Extinction rate of an epidemic with a latent stage

Each site of an infinite chain is empty (0) or holds a particle (exposed, E, or infectious, I). Strings of adjacent sites change as follows:
I → 0 at rate 1
E → I at rate 0.75
I0 → IE and 0I → EI at rate 0.25 each
IE → II and EI → II at rate 0.5 each
Bound the gap α above the empty state: the supremum of the rates at which the mean particle number decays exponentially from every finite start.

Bounds are rounded outwards (lower ones down, upper ones up). Percentages come from the printed bounds.

Let [w] count the occurrences of a pattern w, with * for any site, and let a prime denote the expected rate of change. Empty sites can be eliminated, as in [E0] = [E] − [EE] − [EI]. Then
[E]′ = −0.75[E] + 0.5[I] − 0.75[EI] − 0.75[IE] − 0.5[II]
[I]′ = 0.75[E] − [I] + 0.5[EI] + 0.5[IE]
[EE]′ = −1.5[EE] + 0.25[E*I] − 0.75[EEI] − 0.25[EII] + 0.25[I*E] − 0.75[IEE] − 0.25[IIE]
[EI]′ = 0.25[I] + 0.75[EE] − 2.5[EI] − 0.25[II] + 0.5[EEI] + 0.25[I*I] − 0.75[IEI] − 0.25[III]
[IE]′ = 0.25[I] + 0.75[EE] − 2.5[IE] − 0.25[II] + 0.25[I*I] + 0.5[IEE] − 0.75[IEI] − 0.25[III]
[II]′ = 1.25[EI] + 1.25[IE] − 2[II] + [IEI]

Lower bounds. These equations need not close. It is enough to find a combination F, at least a multiple of the particle number, with F′ ≤ −γF in every finite configuration; then α ≥ γ.
- F = 3[E] + 2[I] has F′ = −0.75[E] − 0.5[I] − 1.25[EI] − 1.25[IE] − 1.5[II]. On the configurations E, I, EE, EI, IE, II, −F′/F is 0.25, 0.25, 0.25, 0.50, 0.50, 0.63. In general −F′ − 0.25F = 1.25[EI] + 1.25[IE] + 1.5[II] ≥ 0, so α ≥ 0.25.
- F = 50[E] + 26[I] − 21[EE] − 16[EI] − 16[IE] − 10[II] = 28[E] + 16[I] + 16[0E] + 10[0I] + 6[E0] + [EE] has F′ = −18[E] − 9[I] + 7.5[EE] + 3[EI] + 3[IE] + 3[II] − 5.25[E*I] + 7.75[EEI] + 5.25[EII] − 5.25[I*E] − 8[I*I] + 7.75[IEE] + 14[IEI] + 5.25[IIE] + 8[III]. On the configurations E, I, EE, EI, IE, II, −F′/F is 0.36, 0.35, 0.36, 0.40, 0.40, 0.36. In general −F′ − 0.34F = 0.04[I] + 0.06[0E] + 0.12[0I] + 0.94[E0] + 0.64[EE] + 0.52[II] + 3.5[0EI] + 5.25[E0I] + [EEI] + 5.25[I0E] + 8[I0I] + 2.5[IE0] ≥ 0, so α ≥ 0.34.

Upper bounds. Ending the process once its particles span more than 2 sites only speeds the decay. The shapes E, I, EE, EI, IE, II then have the generator G = [[−0.75,0.75,0,0,0,0], [0,−1.5,0,0.25,0.25,0], [0,0,−1.5,0.75,0.75,0], [1,0,0,−2.5,0,1.25], [1,0,0,0,−2.5,1.25], [0,2,0,0,0,−2.5]]. The vector f = (6, 2, 6, 4, 4, 2) has −Gf = (3, 1, 3, 1.5, 1.5, 1) ≤ 0.500f, so α ≤ 0.500. Widths 1, 2, 3, 5, 7 with f optimized give 0.750, 0.487, 0.411, 0.3760, 0.37157 (the last in 2 s).

An F with F′ ≥ −γF likewise gives α ≤ γ. Linear programs over the patterns up to each length, verified in integers, give:
length | α ≥ | α ≤ | seconds
1 | 0.250 | 1.00 | 0.2
2 | 0.355 | 0.509 | 0.2
3 | 0.3696 | 0.405 | 0.3
4 | 0.37081 | 0.382 | 0.7
5 | 0.37094 | 0.3744 | 9.8

So 0.37094 ≤ α ≤ 0.37157, a width of 0.17% of the upper bound. Counts of single sites reach 67% of the upper bound.